Slowest relaxation of a stirred mixture of 3 species

N particles react by
A + B ⇌ B + C, k = 2 forward, 6 back
A + C ⇌ B + C, k = 4 forward, 6 back
2B ⇌ 2C, k = 1 forward, 4 back
B + C ⇌ 2C, k = 1 forward, 2 back
at rates k·nn′/N, or k·n(n − 1)/N for like reactants. Bound the master equation's least nonzero decay rate Δ, over all compositions, as N → ∞.

All bounds are rounded outwards (lower ones down, upper ones up). The percentage width comes from the printed bounds.

Write dp/dt = −Hp/N. Detailed balance holds at A:B:C = 3:2:1, so H is similar to a sum of positive terms hᵢⱼ, one for each pair of particles. Two particles: H = [[2,0,0,−6,0], [0,4,0,−6,0], [0,0,2,0,−8], [−2,−4,0,13,−4], [0,0,−2,−1,12]] on AB,AC,BB,BC,CC; and H = 0 on any other pair. So a pair term has norm at most 16.775.

Upper bounds. The fractions obey a′ = −2ab − 4ac + 12bc, b′ = 4ac − 2b² − 7bc + 10c², c′ = 2ab + 2b² − 5bc − 10c². Near an equilibrium, linear observables are eigenfunctions up to an error of order 1/√N, so each nonzero eigenvalue x of the linearized dynamics is at least Δ. Among the species present, its matrix is minus the Jacobian. For absent species it is instead minus the rate matrix of one such particle in that background, which counts as lost when a reaction leaves two of them. For example, by composition A:B:C,
1:0:0 has [[0,0,0], [0,2,0], [0,0,4]], x(x − 2)(x − 4) = 0, so Δ ≤ 2.
3:2:1 has [[8,−6,−12], [−4,15,−18], [−4,−9,30]]/6, x(6x² − 53x + 96) = 0, so Δ ≤ (53 − √505)/12 ≤ 2.544.

Lower bounds. H² sums products of pair terms that coincide (≥ 0), share one particle (T) or are disjoint (R ≥ 0). If T + tR ≥ κH for n particles and some fixed t, averaging over the n-subsets of N particles gives T + tR(n − 3)/(N − 3) ≥ κH(N − 2)/(n − 2). For large N the left side is at most H², so Δ ≥ κ/(n − 2). For n = 3, κ is the least generalized eigenvalue away from the zero mode. On the class of connected states on which H acts:
AAB,AAC,ABB,ABC,ACC,BBB,BBC,BCC,CCC: H = [[4,0,0,−6,0,0,0,0,0], [0,8,0,−6,0,0,0,0,0], [0,0,6,0,−8,0,−12,0,0], [−4,−8,0,19,−4,0,−12,−12,0], [0,0,−2,−1,20,0,0,−12,0], [0,0,0,0,0,6,0,−8,0], [0,0,−4,−4,0,0,28,−4,−24], [0,0,0,−2,−8,−6,−2,38,−12], [0,0,0,0,0,0,−2,−2,36]], T = [[8,0,0,−48,0,0,72,72,0], [0,32,0,−60,0,0,72,72,0], [0,0,48,24,−96,0,−228,120,288], [−32,−80,24,244,−8,72,−336,−432,360], [0,0,−24,−2,272,72,60,−480,72], [0,0,0,16,64,24,0,−240,96], [16,32,−76,−112,80,0,498,−84,−1152], [8,16,20,−72,−320,−180,−42,1062,−540], [0,0,8,10,8,12,−96,−90,876]], κ = −5.137
That proves nothing.

Lower bounds on Δ as n grows. Knabe's version uses only the n-particle gap ε and the pair term's norm, and the other columns are κ/(n − 2):
n | largest matrix | gap ε of H ≥ | Knabe (ε − 16.775)/(n − 2) | t = 0 | t = 1 | t = 100 | seconds
3 | 9 | 2.955 | none | fails (≈ −5.1) | fails (≈ −5.1) | fails (≈ −5.1) | 0.01
4 | 14 | 4.685 | none | fails (≈ −2.8) | fails (≈ −2.4) | 0.274 | 0.01
5 | 20 | 6.144 | none | fails (≈ −2.0) | fails (≈ −1.5) | 0.794 | 0.01
7 | 35 | 8.892 | none | fails (≈ −1.2) | fails (≈ −0.57) | 1.43 | 0.02
10 | 65 | 13.5 | none | fails (≈ −0.71) | 0.128 | 1.86 | 0.03
15 | 135 | 23.14 | 0.489 | fails (≈ −0.32) | 0.823 | 1.983 | 0.08
25 | 350 | 44.38 | 1.20 | fails (≈ −0.012) | 1.50 | 1.9936 | 0.7

So 1.9936 ≤ Δ ≤ 2, a width of 0.32% of the upper bound. A worst state (uncertified) at n = 25, t = 100 has mean composition 96:4:≈0%, against 100:0:0% for the best equilibrium above.